Local-energy lower bounds in the S sector of (π⁺, μ⁺, Ξ⁻)

Particle 1 is a pion of mass 1.321, 2 is an antimuon of mass 1, and 3 is a xi hyperon of mass 12.51, idealized as nonrelativistic point charges in continuous space. With ħ, e and the antimuon's mass set to 1,
H = p₁²/2.642 + p₂²/2 + p₃²/25.02 − 1/r₁ − 1/r₂ + 1/r₁₂,
where r₁ and r₂ are measured from particle 3 and p₃ = −p₁ − p₂.
The S sector has L = 0 and even parity. Its continuum starts at E∞ = −0.59741558…, the 1s energy of (π⁺, Ξ⁻), whose reduced mass is about 1.195. Bound the bottom E₁ of its spectrum from below without knowing any higher level, with gaps relative to |E∞|.

Bounds are rounded outwards (lower ones down, upper ones up). Gaps come from the printed numbers, as does the final percentage, which is rounded up.

Barta's inequality. Take φ = exp(−S), which needn't be normalizable. Writing ψ = φf gives ⟨H⟩ = ∫ |φ|² Σᵢ|∇ᵢf|²/(2mᵢ) + ⟨Hφ/φ⟩, so E₁ is at least the infimum of the local energy Hφ/φ = V + Σᵢ(ΔᵢS − |∇ᵢS|²)/(2mᵢ). The poles of the potential V cancel if S's slope in each distance is exactly that pair's reduced mass times its attraction, here 1.1948312 × 1, (1251/1351) × 1 and −(1321/2321) × 1. That gives S₀ ≈ 1.19483r₁ + 0.925981r₂ − 0.569151r₁₂ and, with θᵢ the angle at particle i,
Hφ/φ ≈ −1.3450 + 0.5148 cos θ₁ + 0.5270 cos θ₂ − 0.0884 cos θ₃.
This is least on a straight line, since a stationary triangle would need all three cosines' coefficients to share a strict sign. With particle 1, 2 or 3 in the middle it is −1.4212, −1.4456 or −0.2148, so E₁ ≥ −1.446. Dropping the repulsion and p₃² gives −1.1605, which is better. From above, 126 Hylleraas terms reach only −0.597358, so the bound is E₁ ≤ E∞ ≤ −0.59741.

Cubic corrections. Take S = S₀ + P/(ℓ² + r₁² + r₂²) with ℓ = 3, where the cubic P leaves those slopes unchanged wherever two particles meet. Hφ/φ is concave in P, so the best P solves a convex problem. Its terms were dropped one at a time, always the one least missed on a sample of triangles. The table admits them in the reverse order, and gives the best bound so far:
term added | E₁ ≥ | gap/|E∞|
r₁(r₂² − r₁₂²) | −1.446 | 1.4
r₁₂² | −1.423 | 1.4
r₂(r₁² − r₁₂²) | −1.146 | 0.92
r₁³ | −1.121 | 0.88
r₂³ | −0.926 | 0.55
r₁₂³ | −0.909 | 0.52
[r₁r₂(r₁ + r₂ − r₁₂) + r₁₂(r₁² + r₂²)/2] | −0.822 | 0.38
r₂² | −0.804 | 0.35
r₁² | −0.785 | 0.31
r₁₂(r₁² − r₂²) | −0.784 | 0.31
With all the terms, ℓ = 0.4 gives −0.908, ℓ = 1 gives −0.848 and ℓ = 8 gives −0.925.

Certificates. Clearing denominators turns Hφ/φ − E into a polynomial of degree 11, and its Bernstein coefficients are checked to be nonnegative on boxes of size and shape that cover all triangles, however large. With P's coefficients rounded, which can cost a little,
P = 0.86r₁₂² − 0.27r₁(r₂² − r₁₂²) − 0.3r₂(r₁² − r₁₂²) proves E₁ ≥ −1.147;
P = 1.2r₁₂² − 0.42r₁³ − 0.39r₂³ − 0.12r₁(r₂² − r₁₂²) − 0.15r₂(r₁² − r₁₂²) proves E₁ ≥ −0.943;
P = 0.877r₁² + 0.779r₂² + 0.758r₁₂² − 0.803r₁³ − 0.764r₂³ − 0.35r₁₂³ − 0.544r₁(r₂² − r₁₂²) − 0.577r₂(r₁² − r₁₂²) + 0.622[r₁r₂(r₁ + r₂ − r₁₂) + r₁₂(r₁² + r₂²)/2] proves E₁ ≥ −0.786. On a few triangles, the local energy of S₀ compares as follows with that for the last P, whose three parts use the unrounded slopes:
r₁, r₂, r₁₂ | Hφ/φ for S₀ | S's three slopes | V | terms linear in S | quadratic term | Hφ/φ
1, 2, 1 | −1.42 | 1.18, 0.607, −0.271 | −0.50 | 0.84 | −0.98 | −0.64
1, 2, 2 | −0.78 | 1.20, 0.668, −0.145 | −1.00 | 1.11 | −0.76 | −0.65
1, 5, 4 | −1.42 | 1.22, 0.159, 0.0500 | −0.95 | 1.05 | −0.62 | −0.52
1, 5, 6 | −0.21 | 1.33, 0.300, −0.0714 | −1.033 | 1.129 | −0.665 | −0.569
2, 1, 1 | −1.45 | 0.863, 0.907, −0.276 | −0.500 | 0.853 | −0.955 | −0.602
2, 3, 4 | −0.51 | 1.08, 0.518, −0.0179 | −0.583 | 0.417 | −0.602 | −0.768
3, 4, 5 | −0.61 | 0.931, 0.403, 0.0497 | −0.38 | 0.20 | −0.49 | −0.67
5, 2, 4 | −1.09 | 0.400, 0.925, 0.0376 | −0.45 | 0.52 | −0.55 | −0.48

What holds the cubic bound down at ℓ = 3. The dual optimum (uncertified) is a distribution over the triangles where Hφ/φ is least. Each row merges nearby triangles and shows the heaviest:
weight | r₁, r₂, r₁₂
54% | 1.97, 2.53, 3.92
16% | 0.786, 0.786, ≈ 0 (flat)
9% | ≈ 0, 1.93, 1.93 (flat)
8% | infinitely large, as 1.00 : ≈ 0 : 1.00 (flat)
8% | infinitely large, as 1.00 : 1.00 : ≈ 0 (flat)
4% | infinitely large, as ≈ 0 : 1.00 : 1.00 (flat)
1% | all others

Higher degrees. Take S = S₀ + P/(ℓ² + r₁² + r₂²)ⁿ, with P of degree 2n + 1 and ℓ from a coarse scan:
n | coefficients | ℓ | E₁ ≥ | gap/|E∞| | seconds
1 | 10 | 3 | −0.784 | 0.31 | 1
2 | 40 | 2 | −0.6219 | 0.041 | 10
3 | 98 | 2 | −0.59987 | 0.0041 | 60
So −0.59987 ≤ E₁ ≤ −0.59741. That doesn't decide whether the μ⁺ binds, but any binding is under 0.42% of |E∞|.